A donor with 9 nuclei, in a field

An electron spin 1/2 has H = 30 Sᶻ + Σ A S·I (model values, MHz) with 1 × ³¹P (I = 1/2, A = 15), 2 × ²⁹Si (I = 1/2, A = 8) and 6 × ²⁹Si (I = 1/2, A = 4). Bound the lowest energy E at M = Sᶻ + Σ Iᶻ = −3, 0 and 3.

Bounds are rounded outwards (lower ones down, upper ones up), and the pieces' minima and the coefficients in Hψ/ψ are rounded down. Gains and percentages come from the printed bounds.

A star of bonds has no sign problem, so by Perron–Frobenius each group's total spin K is maximal in the lowest state, K = (1/2, 1, 3). Give each a piece A S·K + βSᶻ − μm, with m = Sᶻ + Kᶻ. These sum to H − μM if Σβ = 30 + 2μ, and then E ≥ μM + the sum of their minima. Their lower Breit–Rabi levels are −A/4 − μm − ½√(A²(K+½)² + 2Aβm + β²), or AK/2 ± β/2 − μm in the stretched states m = ±(K+½). With μ = 0, β = (18, 10, 2) gives E ≥ −15.466 − 11.000 − 8.746 = −35.212 at every M.

Barta's bound is E ≥ min Hψ/ψ for any ψ > 0, with the off-diagonal elements made negative. View a group as 2K qubits with n up, and take ψ = Π zⁿ. To the diagonal energy, flip-flops add −Σ|A|z(2K − n)/2 with the electron up, and −Σ|A|n/(2z) with it down.

M = −3. The basis state Sᶻ = −1/2, Kᶻ = (1/2, 0, −3) gives E ≤ −(30 + 15×1/2 − 4×3)/2 = −12.75. With μ = −6.9 the minima are:
  A = 15, β = 1.2, at m = 0: −3.75 − ½√(15² + 1.2²) ≥ −11.274
  A = 8, β = 5, at m = −1/2: −2 − 3.45 − ½√(12² − 40 + 5²) ≥ −11.129
  A = 4, β = 10, at m = −7/2 (stretched): 6 − 5 − 24.15 ≥ −23.150
So E ≥ −11.274 − 11.129 − 23.150 + 20.7 = −24.853. With z = (1.7, 1, 0.34), Hψ/ψ is at least:
  electron up, Σn = 1: −23.58 + 20.25n₁ + 8n₂ + 2.68n₃, least at (0, 0, 1): −20.9
  electron down, Σn = 2: −1.25 − 11.912n₁ − 8n₂ − 7.883n₃, least at (1, 1, 0): −21.162
So E ≥ −21.162 by Barta. Diagonalizing 8 states certifies [−18.1306, −18.1305], with ⟨Kᶻ⟩ ≈ (0.19, −0.24, −2.67).

M = 0. The basis state Sᶻ = −1/2, Kᶻ = (1/2, 1, −1) gives E ≤ −(30 + 15×1/2 + 8×1 − 4×1)/2 = −20.75. With μ = −1.6 the minima are:
  A = 15, β = 8.9, at m = 0: −3.75 − ½√(15² + 8.9²) ≥ −12.471
  A = 8, β = 5.2, at m = 1/2: −2 + 0.8 − ½√(12² + 41.6 + 5.2²) ≥ −8.492
  A = 4, β = 12.7, at m = −3/2: −1 − 2.4 − ½√(14² − 152.4 + 12.7²) ≥ −10.557
So E ≥ −12.471 − 8.492 − 10.557 = −31.52. With z = (2, 2, 2), Hψ/ψ is at least:
  electron up, Σn = 4: −53.75 + 22.5n₁ + 12n₂ + 6n₃, least at (0, 0, 4): −29.75
  electron down, Σn = 5: −1.25 − 11.25n₁ − 6n₂ − 3n₃, least at (1, 2, 2): −30.5
So E ≥ −30.5 by Barta. Diagonalizing 12 states certifies [−24.916, −24.915], with ⟨Kᶻ⟩ ≈ (0.37, 0.65, −0.63).

M = 3. The basis state Sᶻ = −1/2, Kᶻ = (1/2, 1, 2) gives E ≤ −(30 + 15×1/2 + 8×1 + 4×2)/2 = −26.75. With μ = −0.6 the minima are:
  A = 15, β = 16, at m = 0: −3.75 − ½√(15² + 16²) ≥ −14.716
  A = 8, β = 7.8, at m = 1/2: −2 + 0.3 − ½√(12² + 62.4 + 7.8²) ≥ −9.874
  A = 4, β = 5, at m = 3/2: −1 + 0.9 − ½√(14² + 60 + 5²) ≥ −8.482
So E ≥ −14.716 − 9.874 − 8.482 − 1.8 = −34.872. With z = (3.34, 5.84, 12.7), Hψ/ψ is at least:
  electron up, Σn = 7: −222.92 + 32.55n₁ + 27.36n₂ + 27.4n₃, least at (0, 2, 5): −31.2
  electron down, Σn = 8: −1.25 − 9.746n₁ − 4.685n₂ − 2.158n₃, least at (1, 2, 5): −31.156
So E ≥ −31.2 by Barta. Diagonalizing 8 states certifies [−29.5021, −29.5020], with ⟨Kᶻ⟩ ≈ (0.46, 0.92, 2.07).

Each bound's distance from the upper end of E's enclosure, relative to that end's gain below the basis state. The last two bounds optimize a log ψ that is quadratic in the n's:
M | gain | pieces | Barta | quadratic, lower | quadratic, upper
−3 | 5.3805 | 125% | 56% | −18.1306 (<0.01%) | −18.1305 (<0.01%)
0 | 4.165 | 159% | 134% | −25.37 (11%) | −24.898 (0.41%)
3 | 2.752 | 195% | 62% | −29.5021 (<0.01%) | −29.5020 (<0.01%)